40 electrons with spin and two valleys in a two-dimensional parabolic dot

N = 40 electrons with spin and two valleys have H = Σ½(pᵢ² + rᵢ²) + ΣV(rᵢⱼ) on ℝ², in oscillator units, with V = 0.25/r for each of 780 pair distances r. E is the ground-state energy.

Bounds are rounded outwards (lower ones down, upper ones up), and the constants in the tangent and Onsager bounds in the safe direction. Gaps come from the printed numbers.

Filling shells gives 4 × 1 + 8 × 2 + 12 × 3 + 16 × 4 = 120 for V = 0, of which 119 is internal. Keeping fractions x of the internal kinetic energy and y of the trap leaves 119√(xy).

Tangent: convexity in r² gives 1/r ≥ 3/(2 × 2.85) − r²/(2 × 2.85³). Over 780 pairs that uses 40 × 0.25/2.85³ ≤ 0.43199 of the trap, so E ≥ 1 + 119√0.56801 + 292.5/2.85, at least 193.31.

Pairs: give them 0.05 of the kinetic energy and 0.46 of the trap, as 0.1p²/40 + 0.46r²/80 + 0.25/r each. Its levels are certified to be at least 0.1409 if even and 0.1412 if odd, and the Young diagram [4¹⁰] allows the most even pairs, (780 − 120)/2 = 330. So E ≥ 1 + 119√(0.95 × 0.54) + 330 × 0.1409 + 450 × 0.1412 ≥ 196.26. Giving them everything, as Hall and Post do, yields 175.16.

Onsager: centre a countercharge 40 on the centre of mass, ρ = 0, with surface density ∝ √(3.6² − ρ²). In the plane its potential is at least 30π(1 − ρ²/25.92)/3.6, and its self-energy is 480π/3.6. Spreading each electron on a sphere of radius 3.6/√120 costs at most √120/3.6. As field energy is positive, ΣV + 0.50502 × ½Σρᵢ² ≥ 0.25 × (628.318 − 121.717) up to rounding, so E ≥ 1 + 119√0.49498 + 126.650, at least 211.37.

From above, take the closed-shell determinant at internal frequency Ω. By relative quanta q, with 1/r in units of √(πΩ/2):
q | pairs | ⟨1/r⟩ | product
0 | 975/8 | 1 | 121.875
1 | 925/4 | 1/2 | 115.625
2 | 1035/8 | 1/2 | 64.688
3 | 325/2 | 3/8 | 60.938
4 | 525/8 | 3/8 | 24.609
5 | 225/4 | 5/16 | 17.578
6 | 105/8 | 5/16 | 4.102
The sum is 409.415, so the energy is 1 + 59.5(Ω + 1/Ω) + 128.281√Ω, and Ω = 0.65 gives E ≤ 234.64.

Relative to the shift 234.64 − 120, the gaps are 36% for the tangent, 33% for pairs and 20% for Onsager, so 211.37 ≤ E ≤ 234.64.

For other N:
N | free | tangent point | tangent bound | radius | Onsager | Ω | upper
20 | 44 | 2.4 | 65.04 | 3.1 | 67.54 | 0.71 | 77.18
39 | 116 | 2.85 | 185.99 | 3.6 | 202.96 | 0.66 | 225.50
41 | 125 | 2.85 | 201.45 | 3.65 | 220.60 | 0.65 | 244.61
80 | 340 | 3.45 | 587.27 | 4.35 | 671.41 | 0.61 | 726.35